The one-dimensional exponential model of H₅⁺

Four electrons on a continuous line repel by w(r) = exp(−r/3), in atomic units. Fixed nuclei of charges 1, 1, 1, 1 and 1 at x = −4.75, −1.75, −0.25, 1.75 and 4.75 attract each with v(x) = −exp(−|x + 4.75|/3) − exp(−|x + 1.75|/3) − exp(−|x + 0.25|/3) − exp(−|x − 1.75|/3) − exp(−|x − 4.75|/3). E is the lowest singlet, and E′ the second singlet. Nuclear repulsion is not included.

Bounds, including those on v, orbital energies and Onsager's cost, are rounded outwards (lower ones down, upper ones up). Gaps and the percentage recovered come from the printed numbers.

Cutting the line at ±14 with Neumann conditions can only lower E, and v ≥ −0.081 outside. With one, two, three or four electrons out there, their repulsion dropped and the rest bounded as below, the energy is at least −5.051 − 0.081 = −5.132, −3.924 − 2 × 0.081 = −4.086, −2.263 − 3 × 0.081 = −2.506 or −4 × 0.081 = −0.324. So a lower bound for |x| < 14 holds on the whole line, up to −5.132.

At the nuclei, v(−4.75) = −1 − exp(−1) − exp(−1.5) − exp(−13/6) − exp(−19/6) = −1.748, v(−1.75) = −exp(−1) − 1 − exp(−0.5) − exp(−7/6) − exp(−13/6) = −2.400, v(−0.25) = −exp(−1.5) − exp(−0.5) − 1 − exp(−2/3) − exp(−5/3) = −2.532, v(1.75) = −exp(−13/6) − exp(−7/6) − exp(−2/3) − 1 − exp(−1) = −2.307 and v(4.75) = −exp(−19/6) − exp(−13/6) − exp(−5/3) − exp(−1) − 1 = −1.713. Inside the cuts, orbitals 1 to 5 have energies of at least −2.263, −1.926, −1.635, −1.419, −1.204. Dropping w gives E ≥ −2 × 2.263 − 2 × 1.926 = −8.378.

Onsager: w is positive definite, so the four electrons with countercharges 0.6, 0.8, 0.7, 0.9 and 0.6 at −4.75, −1.75, −0.25, 1.75 and 4.75 have energy ≥ 0, self-terms included. In place of their repulsion, v becomes −0.4 exp(−|x + 4.75|/3) − 0.2 exp(−|x + 1.75|/3) − 0.3 exp(−|x + 0.25|/3) − 0.1 exp(−|x − 1.75|/3) − 0.4 exp(−|x − 4.75|/3), at a cost of ½(4 + 0.6² + 0.8² + 0.7² + 0.9² + 0.6²)w(0) + 0.56w(1.5) + 0.63w(2) + 1.02w(3) + 0.72w(3.5) + 0.42w(4.5) + 0.42w(5) + 1.02w(6.5) + 0.36w(9.5) ≤ 4.898. The new levels inside the cuts give E ≥ −2 × 0.531 − 2 × 0.417 − 4.898 = −6.794, recovering 62% of w's effect (about 2.54).

A preliminary trial state gives E ≤ −5.84. Bazley's inequality w ≥ P[P(w + c)⁻¹P]⁻¹P − c holds for any projection P and shift c > 0. If P keeps the orbital products with energy under the cutoff −5.84 + 6c, all others stay at or above −5.84, and a finite matrix gives the bound. Projected singly, the pairs in the orbitals (1,1,2,2), even or odd under exchange, would trade means for harmonic means:
pair | number | ⟨w⟩ | 1/⟨1/(w + 0.02)⟩ − 0.02
(1,1) even | 1 | 0.670 | 0.597
(1,2) odd | 3 | 0.535 − 0.113 ≈ 0.422 | 0.363
(1,2) even | 1 | 0.535 + 0.113 ≈ 0.648 | 0.563
(2,2) even | 1 | 0.514 | 0.363
First order is about −8.378 + 0.670 + 3 × 0.422 + 0.648 + 0.514 ≈ −5.280. The cutoff −5.72 keeps 171 singlets and gives −5.847. The best trial state's main configurations in the first eight orbitals have these uncertified weights.
orbitals | energy | in that matrix's lowest state | in the best trial state
(1,1,2,4) | −2 × 2.263 − 1.926 − 1.419 = −7.871 | 0.3322 | 0.3307
(1,1,2,2) | −2 × 2.263 − 2 × 1.926 = −8.378 | 0.1965 | 0.1948
(1,1,3,3) | −2 × 2.263 − 2 × 1.635 = −7.796 | 0.0973 | 0.0962
(1,1,4,4) | −2 × 2.263 − 2 × 1.419 = −7.364 | 0.0907 | 0.0906
(1,1,3,5) | −2 × 2.263 − 1.635 − 1.204 = −7.365 | 0.0732 | 0.0726
(1,2,2,3) | −2.263 − 2 × 1.926 − 1.635 = −7.750 | 0.0699 | 0.0707
(1,2,3,4) | −2.263 − 1.926 − 1.635 − 1.419 = −7.243 | 0.0334 | 0.0346
all others | – | 0.1068 | 0.1098

Rayleigh–Ritz with walls at ±14 gives upper bounds, and gaps are relative to w's effect, 2.54.
c | cutoff | Neumann states | lower | upper | gap | time
0.02 | −5.72 | 171 | −5.8468 | −5.8412 | 0.22% | 0.15 s
0.15 | −4.94 | 453 | −5.8448 | −5.8427 | 0.083% | 0.31 s
0.3 | −4.04 | 1126 | −5.8441 | −5.8429 | 0.047% | 1.1 s
At the fixed cutoff −4.94, c = 0.0075 gives −5.8454, c = 0.075 gives −5.8451, c = 0.15 gives −5.8448 and c = 0.165 gives only the omitted states' −4.94 − 6 × 0.165 = −5.93. Altogether −5.8441 ≤ E ≤ −5.8429.

The same method encloses the other state.
state | bound without w (inside the cuts) | main orbitals and weight | lower | upper | minus E
second singlet | −8.087 | (1,2,2,3), 22% | −5.6822 | −5.6810 | [0.1607, 0.1631]

Moving the five nuclei gives:
spacings | nuclear repulsion | that plus E | E′ − E
2, 0.5, 1, 2 | 4.7815 | [−2.7422, −2.7400] | [0.3571, 0.3626]
2.5, 1, 1.5, 2.5 | 3.6617 | [−2.9448, −2.9424] | [0.2518, 0.2570]
3, 1.5, 2, 3 | 2.85038 | [−2.9938, −2.9925] | [0.1607, 0.1631]
3.5, 2, 2.5, 3.5 | 2.2498 | [−2.9833, −2.9819] | [0.1003, 0.1038]
4.5, 3, 3.5, 4.5 | 1.4485 | [−2.90960, −2.90894] | [0.03303, 0.03570]
So along this path the total has a local minimum between (2.5, 1, 1.5, 2.5) and (3.5, 2, 2.5, 3.5).